Lehmann's bounds on three ¹A₁′ levels of two electrons on three charges 5/4 (equilateral triangle, R = 2.5 bohr)

Two electrons move in the continuum around fixed point charges: X(1), X(2) and X(3) form an equilateral triangle of side R, where R = 2.5. In atomic units Ĥ = h₁ + h₂ + 1/r₁₂, with h = −∇²/2 − (5/4)/r_X(1) − (5/4)/r_X(2) − (5/4)/r_X(3). Energies omit the Coulomb energy among the centres, 3·(25/16)/2.5 = 1.875. The point group is D3h, with X(1) at (1.44, 0, 0), X(2) at (−0.72, 1.25, 0) and X(3) at (−0.72, −1.25, 0). In the sector ¹A₁′ (totally symmetric), the levels are E₀ ≤ E₁ ≤ …, with each multiplet counted once. Enclose the lowest few together.

Energy bounds are rounded outwards (lower ones and ρ down, upper ones up), and certified gaps are rounded up. Heights above E₀ and their percentages come from the printed bounds.

The states of h below −0.37 are counted by the eigenvalues above 1 of its Birman–Schwinger kernel. Expanding that in 1518 Sturmians, with a bound on the rest, shows that eigenvalue number 29 is at most 0.958, so there are only 28: 6×a₁′ + 6×e′ + 3×a₂″ + 3×e″ + a₂′. Gaussian orbitals |i⟩ approximate those, and a₂″ + 3×a₁′ + a₂′ + 2×e′ + e″ more allow for correlation. Bounds on their residuals prove h ≥ Σ eᵢ|i⟩⟨i| − 0.37(1 − P), where P projects on all 39. These are the main ones used below, with their radius about the centre of charge and their e:

orbital | √⟨r²⟩ | e
1a₁′ | 1.58 | −2.0149
1e′ | 1.91 | −1.5885
2a₁′ | 3.37 | −0.8681
3a₁′ | 3.2 | −0.7267
4a₁′ | 5.1 | −0.4955
5a₁′ | 5.8 | −0.4678
6a₁′ | 6.3 | −0.4124

Without repulsion a configuration has its bare energy, the sum of its e. A state with an electron outside P is only known to lie above −2.0149 − 0.37 = −2.3849, a ceiling on every bound from these orbitals. Bazley's projection restores part of the repulsion: by Cauchy–Schwarz, 1/r₁₂ is at least the operator that is (Q r₁₂ Q)⁻¹ on a set Q of configurations and 0 elsewhere, so that replacement lowers every level.

Alone in Q, a configuration is lifted by 1/⟨r₁₂⟩, which is less than its true ⟨1/r₁₂⟩, while the others stay at their bare energies. The lowest few are:

sector | configuration | bare | ⟨r₁₂⟩ | bare + 1/⟨r₁₂⟩ | ⟨1/r₁₂⟩
¹A₁′ | (1a₁′)² | −2.0149 − 2.0149 = −4.0298 | 2.053 | −3.54 | 0.631
¹A₁′ | (1e′)² | −1.5885 − 1.5885 = −3.1770 | 2.150 | −2.71 | 0.708
¹A₁′ | 1a₁′ 2a₁′ | −2.0149 − 0.8681 = −2.8830 | 3.393 | −2.59 | 0.415
¹A₁′ | 1a₁′ 3a₁′ | −2.0149 − 0.7267 = −2.7416 | 3.324 | −2.44 | 0.385
¹A₁′ | 1a₁′ 4a₁′ | −2.0149 − 0.4955 = −2.5104 | 4.945 | −2.31 | 0.279
¹A₁′ | 1a₁′ 5a₁′ | −2.0149 − 0.4678 = −2.4827 | 5.551 | −2.30 | 0.232
¹A₁′ | 1a₁′ 6a₁′ | −2.0149 − 0.4124 = −2.4273 | 6.085 | −2.26 | 0.212

That projection supplies a ρ ≤ Eₙ. Take the lowest n Ritz functions ψ of K correlated Gaussians, with upper bounds λ and residuals r = (Ĥ − λ)ψ. If their matrix of (Ĥ − x)(Ĥ − ρ) has k negative eigenvalues, then at least k levels lie between x and ρ, so Eₙ₋ₖ > x. That is Lehmann's bound. Even with half its kinetic energy, h is certified to stay above −2.9. So with T the electrons' kinetic energy and any s > 0, Ĥ + c ≥ (T + s)/2 for c = 5.8 + s/2. Dividing the product by Ĥ + c gives a weighted bound, in which (ρ + c)μ takes the place of ‖r‖² when x is near λ, for a certified μ ≥ 2⟨r|(T + s)⁻¹|r⟩. For comparison, "one by one" estimates the gap from applying that to single functions from the top down, each taking as its ρ the better of the result for the level above and Bazley's bound on it.

¹A₁′ has 9·10/2 (a₁′⊗a₁′) + 8·9/2 (e′⊗e′) + 4·5/2 (a₂″⊗a₂″) + 4·5/2 (e″⊗e″) + 2·3/2 (a₂′⊗a₂′) = 104 configurations. With Q made from the lowest orbitals:

orbitals | size of Q | E₀ ≥ | E₁ ≥ | E₂ ≥ | E₃ ≥
1 | 1 | −3.5428 | −3.1770 | −2.8830 | −2.7416
3 | 2 | −3.5251 | −2.8830 | −2.7416 | −2.6448
4 | 3 | −3.5231 | −2.8830 | −2.7416 | −2.6442
5 | 5 | −3.5123 | −2.7416 | −2.6467 | −2.5629
8 | 10 | −3.5117 | −2.6375 | −2.5668 | −2.5104
13 | 16 | −3.5092 | −2.6279 | −2.5630 | −2.5104
18 | 30 | −3.5064 | −2.6233 | −2.5586 | −2.4273
28 | 55 | −3.5057 | −2.6202 | −2.5580 | −2.4167
33 | 75 | −3.4961 | −2.6062 | −2.5501 | −2.4154
39 | 104 | −3.4920 | −2.5883 | −2.5477 | −2.4119

Take n = 3, ρ = −2.412, s = 1 and c = 6.3. In brackets is each Ritz value's gap to its weighted lower bound, with both rounded outwards:

K | λ₀ | λ₁ | λ₂ | seconds
6 | −3.448 (0.949) | −2.516 (1.435) | −2.502 (1.137) | 0.3
12 | −3.472 (0.070) | −2.546 (0.651) | −2.530 (0.554) | 0.6
24 | −3.479 (0.013) | −2.557 (0.149) | −2.5377 (0.1505) | 1.6
48 | −3.4804 (0.0019) | −2.559 (0.031) | −2.5400 (0.0214) | 4.7
96 | −3.48057 (0.00026) | −2.5601 (0.0031) | −2.5403 (0.0027) | 14
192 | −3.480593 (0.000024) | −2.56016 (0.00040) | −2.54040 (0.00036) | 66

At K = 192, the certified gaps compare with the estimates from the matrix's diagonal alone:

level | ‖r‖²/(ρ − λ) | unweighted gap | μ(ρ + c)/(ρ − λ) | weighted gap | one by one
E₀ | 0.0314/1.068593 ≈ 0.029 | 0.031 | 6.43×10⁻⁶·3.888/1.068593 ≈ 2.3×10⁻⁵ | 0.000024 | 2.6×10⁻⁵
E₁ | 0.0381/0.14816 ≈ 0.26 | 0.26 | 1.48×10⁻⁵·3.888/0.14816 ≈ 0.00039 | 0.00040 | 0.0029
E₂ | 0.0351/0.12840 ≈ 0.27 | 0.28 | 1.14×10⁻⁵·3.888/0.12840 ≈ 0.00035 | 0.00036 | 0.00035

level | leading configurations (uncertified) | best enclosure | height above E₀
E₀ | (1a₁′)² 93% | [−3.480617, −3.480593] | —
E₁ | (1e′)² 73%, 1a₁′ 3a₁′ 15% | [−2.56056, −2.56016] | [0.920033, 0.920457] (±0.023%)
E₂ | 1a₁′ 2a₁′ 80% | [−2.54076, −2.54040] | [0.939833, 0.940217] (±0.020%)